BC₃²²⁺ as a chain of two pairs: a lower bound from the local energy of a combination of Slater functions

An electron moves around these fixed nuclei, with positions (x, y, z) in bohr:
  1: charge 5 at (0, 0, −1.174)
  2: charge 6 at (0, 0, −0.574)
  3: charge 6 at (0, 0, 0.326)
  4: charge 6 at (0, 0, 0.926)
E is the ground-state energy. In atomic units, without the constant repulsion between the nuclei, H = −∇²/2 + V, where V is the sum over the nuclei of −(charge)/(distance from the nucleus). Write Δ for ∇².
A variational calculation with many Gaussians gives E ≈ −38.78 (computed). The task is to prove a lower bound without a basis set.

Terms that are alike share a coefficient, and are written as sums:
  Σ is over all the nuclei
  Σ_A is over nucleus 1
  Σ_B is over nucleus 2
  Σ_C is over nucleus 3
  Σ_D is over nucleus 4
  Σ_K is over the pair (1, 2), 0.60 apart
  Σ_L is over the pair (3, 4), 0.60 apart
  Σ_M is over the pair (2, 3), 0.90 apart
Inside a sum, a is the electron's distance from the first nucleus and b from the second. So |∇a| = 1 and Δa = 2/a, and c = ∇a·∇b is the cosine of the angle between the directions to the two nuclei. Also r² = x² + y² + z².

For a positive function P, which may have cusps but no kink across a surface, the local energy of φ = P is
  W = Hφ/φ = V − ΔP/(2P).
For any state ψ, integration by parts gives ⟨ψ|H − W|ψ⟩ = ∫|∇ψ − ψ∇φ/φ|²/2 ≥ 0, so E ≥ inf W (Barta's inequality). If P is a linear combination of fixed functions, W ≥ a given bound is one linear constraint on the coefficients for each point, so the best bound comes from linear programs, and needs no integrals. Only a few constraints are active. Adding a multiple of f to P changes W at the rate ((V − W)f − Δf/2)/P. The sum of these rates, weighted by the active constraints' Lagrange multipliers, is the rate at which the best bound starts to change, so it gives the coefficient's sign. The exception is an f that outgrows P far away, as a negative coefficient would then make P negative. Limits are for ε → 0⁺. Where W diverges, the constraint is that its leading coefficient is not negative, and the rates are those of that coefficient. The rates use the printed coefficients. Multipliers and optimized values are only computed. The multipliers add up to 1, apart from those where W diverges, and negligible ones are left out. “Proved” means that P > 0 and W ≥ the bound were verified for all configurations by interval arithmetic on boxes, with 1/r as a coordinate far away, and with each pole bounded through its coefficient. Proved bounds are rounded down, and the gaps and their percentages come from the bounds and E as printed.

Far away, W tends to −k²/2 if P falls off as exp(−kr), so the bound can only approach E if k ≤ √(−2E) ≈ 8.81. Start with equal orbitals on all the nuclei, P = Σ(exp(−7.8a)). At a nucleus, W has a pole with coefficient 7.8/P minus the charge. For one nucleus of each kind:
  nucleus 1: P ≈ 1.009, coefficient 2.730
  nucleus 2: P ≈ 1.010, coefficient 1.723
  nucleus 3: P ≈ 1.010, coefficient 1.723
  nucleus 4: P ≈ 1.009, coefficient 1.730
No pole is negative, and E ≥ −52.3 is proved, which leaves a gap of 14 to the computed E. W is lowest at (0, 0, 0.62), 0.29 from nucleus 3, which is constraint (1).

Each new term comes from a scan of simple ones, with exponents and constants sized from the variational calculation. Every candidate in turn is added, with all the coefficients roughly optimized, and is set aside if that fails or makes them very large. One of the rest is picked by how close its bound comes to the computed E, with a penalty for a long formula. The other candidates shown are sampled afterwards, favouring those that gain, but leaving out any that beat it or nearly tie. Pairs of the candidates shown are tried too, though some may be skipped. A pair is kept only if it looks clearly better than those tried that include the term picked and have no tiny coefficient. These tries are reported only when they are adopted.

Round 1. About 120 candidates are tried for a term βf, including these:
  f = Σ_L((a − b) exp(−7.8a)), Δf = Σ_L((2/a − 15.6(a − b)/a − 2/b + 15.6(c − 1) + 60.84(a − b)) exp(−7.8a)).
  f = Σ_C(a² exp(−7.8a)), Δf = Σ_C((6 − 46.8a + 60.84a²) exp(−7.8a)). It outgrows P far away, so β ≥ 0.
  f = Σ_K(a exp(−7.8b)), Δf = Σ_K((2/a − 15.6a/b + 60.84a − 15.6c) exp(−7.8b)). It outgrows P far away, so β ≥ 0.
  f = exp(−15√(0.2 + r²)), Δf = (225r²/(0.2 + r²) + 15r²/((0.2 + r²)√(0.2 + r²)) − 45/√(0.2 + r²)) exp(−15√(0.2 + r²)).
  f = Σ_B(a² exp(−15a)), Δf = Σ_B((6 − 90a + 225a²) exp(−15a)).
  f = Σ_L((a² − b²) exp(−15a)), Δf = Σ_L((−90a + 30b²/a + 225a² − 225b² + 60bc) exp(−15a)).
  f = Σ_M(exp(−7.8b)/(0.5 + a)), Δf = Σ_M((−15.6/(b(0.5 + a)) + 60.84/(0.5 + a) − 2/(a(0.5 + a)²) + 15.6c/(0.5 + a)² + 2/(0.5 + a)³) exp(−7.8b)).
With all the coefficients optimized again:
  f | rate at (1) | best β | bound
  Σ_L((a − b) exp(−7.8a)) | 8.1 | 0.22 | −50.5
  Σ_C(a² exp(−7.8a)) | 0.85 | 3.6 | −49.6
  Σ_K(a exp(−7.8b)) | −0.013 | no gain (meaning under about 1% of what is left to gain)
  exp(−15√(0.2 + r²)) | −0.0025 | no gain
  Σ_B(a² exp(−15a)) | −0.0000089 | no gain
  Σ_L((a² − b²) exp(−15a)) | 1.2 | 0.54 | −51.7
  Σ_M(exp(−7.8b)/(0.5 + a)) | −1.2 | −0.24 | −51.9
Keep Σ_C(a² exp(−7.8a)), so that P = Σ(exp(−7.8a)) + β Σ_C(a² exp(−7.8a)).
With β = 4, E ≥ −49.6 is proved, which leaves a gap of 11.
At the optimum, the active constraints are:
  (1) (0, 0, −0.86), 0.29 from nucleus 2: multiplier 0.99
  (2) (0, 0, 0.63), 0.30 from nuclei 3 and 4: multiplier 0.01

Round 2. About 120 candidates are tried for a term γf, including these:
  f = z² exp(−7.8√(0.2 + r²))/(0.2 + r²), Δf = (2/(0.2 + r²) − 54.6z²/((0.2 + r²)√(0.2 + r²)) − 14z²/(0.2 + r²)² + 60.84r²z²/(0.2 + r²)² + 39r²z²/((0.2 + r²)²√(0.2 + r²)) + 8r²z²/(0.2 + r²)³) exp(−7.8√(0.2 + r²)).
  f = Σ_A(a exp(−7.8a)), Δf = Σ_A((2/a − 31.2 + 60.84a) exp(−7.8a)).
  f = Σ_B(exp(−7.8a)), Δf = Σ_B((60.84 − 15.6/a) exp(−7.8a)).
  f = Σ_M(b² exp(−7.8a)), Δf = Σ_M((6 − 15.6b²/a + 60.84b² − 31.2bc) exp(−7.8a)).
  f = Σ_D(a exp(−7.8a)), Δf = Σ_D((2/a − 31.2 + 60.84a) exp(−7.8a)).
  f = Σ_K(b exp(−7.8a)), Δf = Σ_K((2/b − 15.6b/a + 60.84b − 15.6c) exp(−7.8a)).
With all the coefficients optimized again:
  f | rates at (1), (2) | weighted sum | best γ | bound
  z² exp(−7.8√(0.2 + r²))/(0.2 + r²) | −0.0097, 0.033 | −0.0093 | no gain
  Σ_A(a exp(−7.8a)) | 1.9, −0.00013 | 1.9 | 2.7 | −47.4
  Σ_B(exp(−7.8a)) | 0.62, −0.0082 | 0.61 | 0.53 | −49.4
  Σ_M(b² exp(−7.8a)) | 9.4, −0.00012 | 9.3 | 0.31 | −47.6
  Σ_D(a exp(−7.8a)) | −0.00015, 1.6 | 0.016 | no gain
  Σ_K(b exp(−7.8a)) | −5.2, −0.000077 | −5.1 | no gain
Keep Σ_A(a exp(−7.8a)), so that P = Σ(exp(−7.8a)) + β Σ_C(a² exp(−7.8a)) + γ Σ_A(a exp(−7.8a)).
With γ = 2.6 and β = 8, E ≥ −47.5 is proved, which leaves a gap of 8.7.
At the optimum, the active constraints are:
  (1) (0, 0, 0.66), 0.27 from nucleus 4: multiplier 0.61
  (2) (0, 0, 0.46), 0.13 from nucleus 3: multiplier 0.39

Round 3. So far k = 7.8. Try other values in P = Σ(exp(−ka)) + β Σ_C(a² exp(−ka)) + γ Σ_A(a exp(−ka)), optimizing the coefficients for each:
  k = 6.3: −45.9
  k = 7: −46.6
  k = 7.6: −47.2
  k = 7.8: −47.4
  k = 8.2: −48.6
  k = 8.8: −50.9
Keep k = 6.3, so that P = Σ(exp(−6.3a)) + β Σ_C(a² exp(−6.3a)) + γ Σ_A(a exp(−6.3a)).
With γ = 0 and β = 2, E ≥ −46.1 is proved, which leaves a gap of 7.3.

Round 4. About 120 candidates are tried for a term δf, including these:
  f = Σ_K((a − b)² exp(−3.15a − 3.15b)), Δf = Σ_K((4(a − b)/a − 6.3(a − b)²/a − 4(a − b)/b − 6.3(a − b)²/b + 4(1 − c) + 19.845(1 + c)(a − b)²) exp(−3.15a − 3.15b)).
  f = Σ_L(exp(−10a − 10b)), Δf = Σ_L((−20/a − 20/b + 200 + 200c) exp(−10a − 10b)).
  f = Σ_K(a exp(−6.3b)), Δf = Σ_K((2/a − 12.6a/b + 39.69a − 12.6c) exp(−6.3b)).
  f = Σ_M((a + b) exp(−3.15a − 3.15b)), Δf = Σ_M((2/a − 6.3(a + b)/a + 2/b − 6.3(a + b)/b − 12.6(1 + c) + 19.845(1 + c)(a + b)) exp(−3.15a − 3.15b)).
  f = Σ_M((b − a) exp(−6.3b)), Δf = Σ_M((−2/a + 2/b − 12.6(b − a)/b + 12.6(c − 1) + 39.69(b − a)) exp(−6.3b)).
  f = Σ_M(a exp(−6.3b)), Δf = Σ_M((2/a − 12.6a/b + 39.69a − 12.6c) exp(−6.3b)).
  f = Σ_A(a² exp(−6.3a)), Δf = Σ_A((6 − 37.8a + 39.69a²) exp(−6.3a)).
With all the coefficients optimized again:
  f | best δ | bound
  Σ_K((a − b)² exp(−3.15a − 3.15b)) | no gain
  Σ_L(exp(−10a − 10b)) | 17 | −43.7
  Σ_K(a exp(−6.3b)) | no gain
  Σ_M((a + b) exp(−3.15a − 3.15b)) | −0.89 | −45.8
  Σ_M((b − a) exp(−6.3b)) | −0.17 | −45.5
  Σ_M(a exp(−6.3b)) | 0.23 | −45.4
  Σ_A(a² exp(−6.3a)) | no gain
Keep Σ_L(exp(−10a − 10b)), so that P = Σ(exp(−6.3a)) + β Σ_C(a² exp(−6.3a)) + γ Σ_A(a exp(−6.3a)) + δ Σ_L(exp(−10a − 10b)).
With δ = 10, γ = 1 and β = 0, E ≥ −43.8 is proved, which leaves a gap of 5.0.
The search went further, but those steps are left out, as each gained little or was not proved.

In all, P = Σ(exp(−6.3a)) + Σ_A(a exp(−6.3a)) + 10 Σ_L(exp(−10a − 10b))
gives E ≥ −43.8. The gap is 13% of the binding energy, −E.